Building Bazley's bound for ¹Σ⁺, ³Σ⁺ and ³Π in He₂H₂⁴⁺ (line with spacings R, 3R/2 and R, R = 1.5 bohr)

Two electrons move in the continuum around fixed nuclei: He(1), He(2), H(1) and H(2) lie on a line in that order, with spacings R, 3R/2 and R, where R = 1.5. In atomic units Ĥ = h₁ + h₂ + 1/r₁₂, with h = −∇²/2 − 2/r_He(1) − 2/r_He(2) − 1/r_H(1) − 1/r_H(2). Energies omit the nuclear repulsion, 1/1.5 + 4/1.5 + 2/2.25 + 2·2/3.75 + 2/5.25 ≈ 5.670. The point group is C∞v, of whose rotations about the z axis only multiples of 45° are used to sort the states. In each of the sectors ¹Σ⁺ (totally symmetric), ³Σ⁺ and ³Π (transforming like x), the levels are E₀ ≤ E₁ ≤ …, with each multiplet counted once. Which configurations carry the lower bound on E₀?

Bounds are rounded outwards (lower ones down, upper ones up). Gaps and percentages come from the printed numbers.

The states of h below −1.06 are counted by the eigenvalues above 1 of its Birman–Schwinger kernel. Expanding that in 1540 Sturmians, with a bound on the rest, shows that eigenvalue number 19 is at most 0.966, so there are only 18: 8×σ + 4×π + δ. Gaussian orbitals |i⟩ approximate those, and 4×σ + 2×π more, marked °, allow for correlation. Bounds on their residuals prove h ≥ Σ eᵢ|i⟩⟨i| − 1.06(1 − P), where P projects on all 26. These are the main ones used below, with their radius about the centre of charge, their mean inverse distance from each kind of centre (which shows where they sit) and their e:

orbital | √⟨r²⟩ | ⟨1/r_He(1)⟩ | ⟨1/r_He(2)⟩ | ⟨1/r_H(1)⟩ | ⟨1/r_H(2)⟩ | e
1σ | 1.41 | 1.18 | 1.59 | 0.37 | 0.24 | −4.235
2σ | 1.80 | 1.59 | 1.21 | 0.36 | 0.23 | −3.396
3σ | 2.22 | 0.31 | 0.50 | 1.18 | 0.70 | −2.480
1π | 1.99 | 0.60 | 0.70 | 0.36 | 0.24 | −2.106
4σ | 2.7 | 0.36 | 0.55 | 0.55 | 0.75 | −1.843
5σ | 2.7 | 0.53 | 0.50 | 0.42 | 0.38 | −1.661
2π | 2.6 | 0.43 | 0.44 | 0.47 | 0.34 | −1.578
6σ | 3.4 | 0.60 | 0.49 | 0.26 | 0.23 | −1.448
3π | 3.4 | 0.37 | 0.42 | 0.36 | 0.32 | −1.259
4π | 3.7 | 0.34 | 0.34 | 0.31 | 0.27 | −1.127
8σ | 3.8 | 0.30 | 0.44 | 0.39 | 0.43 | −1.099
11σ° | 2.8 | 0.88 | 0.96 | 0.36 | 0.37 | −0.557
6π° | 2.7 | 0.51 | 0.98 | 0.35 | 0.23 | −0.524
12σ° | 2.8 | 0.45 | 1.37 | 0.67 | 0.35 | −0.357

Without repulsion a configuration has its bare energy, the sum of its e. A state with an electron outside P is only known to lie above −4.235 − 1.06 = −5.295, a ceiling on every bound from these orbitals. Bazley's projection restores part of the repulsion: by Cauchy–Schwarz, 1/r₁₂ is at least the operator that is (Q r₁₂ Q)⁻¹ on a set Q of configurations and 0 elsewhere, so that replacement lowers every level. A bound is set either by an eigenvalue of the matrix inside Q or by something left outside. Q starts from the lowest configuration. Each later step adds the lowest one outside if that holds the bound down, and otherwise the one that gains most at that step. The first few give a certificate: with their bare energies D on a diagonal and a rounded matrix M ≥ Q r₁₂ Q, completing squares in D + M⁻¹ − x leaves as many negative ones as there are eigenvalues below x. That is done with the exact M⁻¹ and shown rounded, without terms under 0.0005, and rounding M and x can leave it a little below the table's row for the same configurations. The conclusions use each table's last row, and not these short certificates.

¹Σ⁺ has 12·13/2 (σ⊗σ) + 6·7/2 (π⊗π) + 1·2/2 (δ⊗δ) = 100 configurations. From above, 256 correlated Gaussians give −7.5124, which leaves 0.9576 to recover from bare (1σ)².

added to Q | its bare energy | bound set by | E₀ ≥ | recovered
(1σ)² | −4.235 − 4.235 = −8.470 | Q's matrix | −7.661 | 84.5%
(2σ)² | −3.396 − 3.396 = −6.792 | 1σ 2σ | −7.631 | 87.6%
1σ 2σ | −4.235 − 3.396 = −7.631 | Q's matrix | −7.631 | 87.6%
1σ 4σ | −4.235 − 1.843 = −6.078 | Q's matrix | −7.622 | 88.6%
1σ 3σ | −4.235 − 2.480 = −6.715 | Q's matrix | −7.615 | 89.3%
1σ 8σ | −4.235 − 1.099 = −5.334 | Q's matrix | −7.611 | 89.7%
1σ 12σ° | −4.235 − 0.357 = −4.592 | Q's matrix | −7.602 | 90.6%
all 100 |  | Q's matrix | −7.556 | 95.4%

For the first three, with x = −7.633:

rows of M | rows of M⁻¹, to four decimals | diagonal of D + M⁻¹ − x
1.237  −0.346  0.092 | 0.8666  0.1946  −0.0500 | 0.0296
−0.346  1.507  −0.132 | 0.1946  0.7144  0.0707 | 1.5554
0.092  −0.132  1.080 | −0.0500  0.0707  0.9388 | 0.9408

The quadratic form is about 1.555(v₂ + 0.125v₁ + 0.045v₃)² + 0.938(v₃ − 0.063v₁)² + 0.0015v₁². Outside Q nothing is below 1σ 3σ at −6.715, so E₀ ≥ −7.633, against the table's −7.631.

³Σ⁺ has 12·11/2 (σ⊗σ) + 6·5/2 (π⊗π) = 81 configurations. From above, 256 correlated Gaussians give −7.0101, which leaves 0.6209 to recover from bare 1σ 2σ.

added to Q | its bare energy | bound set by | E₀ ≥ | recovered
1σ 2σ | −4.235 − 3.396 = −7.631 | Q's matrix | −7.067 | 90.8%
2σ 4σ | −3.396 − 1.843 = −5.239 | Q's matrix | −7.062 | 91.6%
2σ 3σ | −3.396 − 2.480 = −5.876 | Q's matrix | −7.056 | 92.6%
2σ 6σ | −3.396 − 1.448 = −4.844 | Q's matrix | −7.052 | 93.3%
2σ 11σ° | −3.396 − 0.557 = −3.953 | Q's matrix | −7.047 | 94.1%
2σ 8σ | −3.396 − 1.099 = −4.495 | Q's matrix | −7.044 | 94.5%
1σ 6σ | −4.235 − 1.448 = −5.683 | Q's matrix | −7.041 | 95.0%
all 81 |  | Q's matrix | −7.022 | 98.1%

For the first three, with x = −7.057:

rows of M | rows of M⁻¹, to four decimals | diagonal of D + M⁻¹ − x
1.772  −0.250  −0.220 | 0.5773  0.0506  0.0468 | 0.0033
−0.250  3.447  −0.643 | 0.0506  0.3051  0.0608 | 2.1231
−0.220  −0.643  3.411 | 0.0468  0.0608  0.3076 | 1.4886

The quadratic form is about 2.123(v₂ + 0.024v₁ + 0.029v₃)² + 1.487(v₃ + 0.030v₁)² + 0.0007v₁². Outside Q nothing is below 1σ 3σ at −6.715, so E₀ ≥ −7.057, against the table's −7.056.

³Π has 12·6 (σ⊗π) + 6·1 (π⊗δ) = 78 configurations. From above, 256 correlated Gaussians give −5.7858, which leaves 0.5552 to recover from bare 1σ 1π.

added to Q | its bare energy | bound set by | E₀ ≥ | recovered
1σ 1π | −4.235 − 2.106 = −6.341 | Q's matrix | −5.837 | 90.8%
1σ 3π | −4.235 − 1.259 = −5.494 | Q's matrix | −5.832 | 91.7%
1σ 6π° | −4.235 − 0.524 = −4.759 | Q's matrix | −5.828 | 92.4%
1σ 4π | −4.235 − 1.127 = −5.362 | Q's matrix | −5.823 | 93.3%
2σ 2π | −3.396 − 1.578 = −4.974 | Q's matrix | −5.819 | 94.0%
1π 4σ | −2.106 − 1.843 = −3.949 | Q's matrix | −5.817 | 94.4%
1π 5σ | −2.106 − 1.661 = −3.767 | Q's matrix | −5.814 | 94.9%
all 78 |  | Q's matrix | −5.798 | 97.8%

For the first three, with x = −5.829:

rows of M | rows of M⁻¹, to four decimals | diagonal of D + M⁻¹ − x
1.982  −0.331  −0.192 | 0.5213  0.0644  0.0623 | 0.0093
−0.331  3.372  −0.715 | 0.0644  0.3250  0.1044 | 0.6600
−0.192  −0.715  2.344 | 0.0623  0.1044  0.4636 | 1.5336

The quadratic form is about 1.534(v₃ + 0.041v₁ + 0.068v₂)² + 0.653(v₂ + 0.092v₁)² + 0.0013v₁². Outside Q nothing is below 1σ 2π at −5.813, so E₀ ≥ −5.829, against the table's −5.828.

Taking out of the full Q every configuration with an orbital of one symmetry lowers the bounds by:

orbitals | ¹Σ⁺ | ³Σ⁺ | ³Π
σ | 0.914 (to bare (1σ)²) | 0.609 (to bare 1σ 2σ) | 0.543 (to bare 1σ 1π)
π | 0.018 | 0.003 | 0.543 (to bare 1σ 1π)
δ | under 0.001 | unused | 0.002

The full bounds took 28 s. In the vector that attains each (uncertified), the slack comes from the projected repulsion and from replacing h by e. Those two parts reach from the unrounded bound up to that vector's own true energy, and so need not add up to the gap to the Gaussians' upper bound. That gap is also given relative to the ionization energy (the ion's ground energy, from a separate trial function, less this level's upper bound: −4.234 + 7.512 = 3.278 for ¹Σ⁺, −4.234 + 7.010 = 2.776 for ³Σ⁺, −4.234 + 5.785 = 1.551 for ³Π).

sector | leading weights | true − projected repulsion | ⟨h₁ + h₂⟩ − bare | gap
¹Σ⁺ | (1σ)² 0.959, (2σ)² 0.023, 1σ 2σ 0.0060 | 0.8912 − 0.8414 = 0.0498 | 0.0029 | 0.0436 (1.3%)
³Σ⁺ | 1σ 2σ 0.992, 1σ 3σ 0.0027, 2σ 3σ 0.0012 | 0.6042 − 0.5942 = 0.0100 | 0.0023 | 0.0119 (0.43%)
³Π | 1σ 1π 0.963, 1σ 2π 0.013, 1σ 3π 0.010 | 0.5214 − 0.5106 = 0.0108 | 0.0035 | 0.0122 (0.79%)